The saturation field of a Heisenberg magnet on the infinite union-jack lattice

Site i has spin sᵢ and spin vector Sᵢ (ħ = 1), for which its name also stands. Letters name the sites of a cell, subscripts give the cell's coordinates, and H is the sum of h over all translations. When −BΣᵢ Sᵢᶻ is added, the fully polarized state is a ground state exactly when B ≥ B*. Enclose B* for
  (a) h = a₀₀·b₀₀ + a₁₀·b₀₀ + a₀₁·b₀₀ + a₁₁·b₀₀ + a₀₀·a₁₀ + a₀₀·a₀₁, with all spins 1
  (b) h = 3a₀₀·b₀₀ + 3a₁₀·b₀₀ + 3a₀₁·b₀₀ + 3a₁₁·b₀₀ + 4a₀₀·a₁₀ + 4a₀₀·a₀₁, with all spins 1/2
  (c) h = a₀₀·b₀₀ + a₁₀·b₀₀ + a₀₁·b₀₀ + a₁₁·b₀₀ + 2a₀₀·a₁₀ + 2a₀₀·a₀₁, with all spins 1
  (d) h = 2a₀₀·b₀₀ + 2a₁₀·b₀₀ + 2a₀₁·b₀₀ + 2a₁₁·b₀₀ + a₀₀·a₁₀ + a₀₀·a₀₁, with all spins 1

(a) Put nᵢ = sᵢ − Sᵢᶻ ≥ 0 and let J be the couplings. Counted from the polarized state, the energy is Σ Jnᵢnⱼ + Σ (B − Σⱼ Jsⱼ)nᵢ plus the transverse exchange. With |A|² = A†A, that exchange is the cross part of W/2, where
  W = (1/2)|a₀₀⁺ + b₀₀⁺ + a₁₀⁺|² + (1/2)|a₀₀⁺ + b₀₀⁺ + a₀₁⁺|² + (1/2)|b₀₀⁺ + a₁₀⁺ + a₁₁⁺|² + (1/2)|b₀₀⁺ + a₀₁⁺ + a₁₁⁺|² + translates.
The rest of W is Σ κᵢSᵢ⁻Sᵢ⁺, and Sᵢ⁻Sᵢ⁺ = nᵢ(2sᵢ + 1 − nᵢ) ≤ 2sᵢnᵢ. Both W and Σ Jnᵢnⱼ are nonnegative and can be dropped. So no number of flips lowers the energy once B ≥ Σⱼ Jsⱼ + κᵢsᵢ at every site:
site | Σⱼ Jsⱼ | κᵢ | field
a | 8 | 1/2 + 1/2 + 1/2 + 1/2 + 1/2 + 1/2 + 1/2 + 1/2 = 4 | 12
b | 4 | 1/2 + 1/2 + 1/2 + 1/2 = 2 | 6
So B* ≤ 12.

One magnon, made by Σ uᵢSᵢ⁻, lowers the energy if B < Σ Jsᵢsⱼ(uᵢ − uⱼ)²/Σ sᵢuᵢ². With u = (1, 0), changing sign from cell to cell along x and y,
  B* ≥ [4·1² + 2·2²]/[1²] = 12. The bounds meet, so B* = 12.

(b) Now
  W = 2|a₀₀⁺ + a₁₀⁺|² + |a₀₀⁺ + b₀₀⁺ + a₁₀⁺|² + 2|a₀₀⁺ + b₀₀⁺ + a₀₁⁺|² + 2|b₀₀⁺ + a₁₀⁺ + a₁₁⁺|² + |b₀₀⁺ + a₀₁⁺ + a₁₁⁺|² + translates.
It is enough that B reach these fields:
site | Σⱼ Jsⱼ | κᵢ | field
a | 14 | 2 + 2 + 1 + 1 + 2 + 2 + 2 + 2 + 1 + 1 = 16 | 22
b | 6 | 1 + 2 + 2 + 1 = 6 | 9
So B* ≤ 22.

With u = (1, 0), changing sign from cell to cell along x and y,
  B* ≥ [3·1² + 2·2²]/[(1/2)·1²] = 22. The bounds meet, so B* = 22.

(c) Now
  W = 2|a₀₀⁺ + a₁₀⁺|² + |a₀₀⁺ + b₀₀⁺ + a₀₁⁺|² + |b₀₀⁺ + a₁₀⁺ + a₁₁⁺|² + translates.
It is enough that B reach these fields:
site | Σⱼ Jsⱼ | κᵢ | field
a | 12 | 2 + 2 + 1 + 1 + 1 + 1 = 8 | 20
b | 4 | 1 + 1 = 2 | 6
So B* ≤ 20.

With u = (1, 0), changing sign from cell to cell along x and y,
  B* ≥ [4·1² + 4·2²]/[1²] = 20. The bounds meet, so B* = 20.

(d) Now
  W = (1/2)|a₀₀⁺ + 2b₀₀⁺ + a₁₀⁺|² + (1/2)|a₀₀⁺ + 2b₀₀⁺ + a₀₁⁺|² + (1/2)|2b₀₀⁺ + a₁₀⁺ + a₁₁⁺|² + (1/2)|2b₀₀⁺ + a₀₁⁺ + a₁₁⁺|² + translates.
It is enough that B reach these fields:
site | Σⱼ Jsⱼ | κᵢ | field
a | 12 | 1/2 + 1/2 + 1/2 + 1/2 + 1/2 + 1/2 + 1/2 + 1/2 = 4 | 16
b | 8 | 2 + 2 + 2 + 2 = 8 | 16
So B* ≤ 16.

With u = (1, −1) in every cell,
  B* ≥ [8·2²]/[2·1²] = 16. The bounds meet, so B* = 16.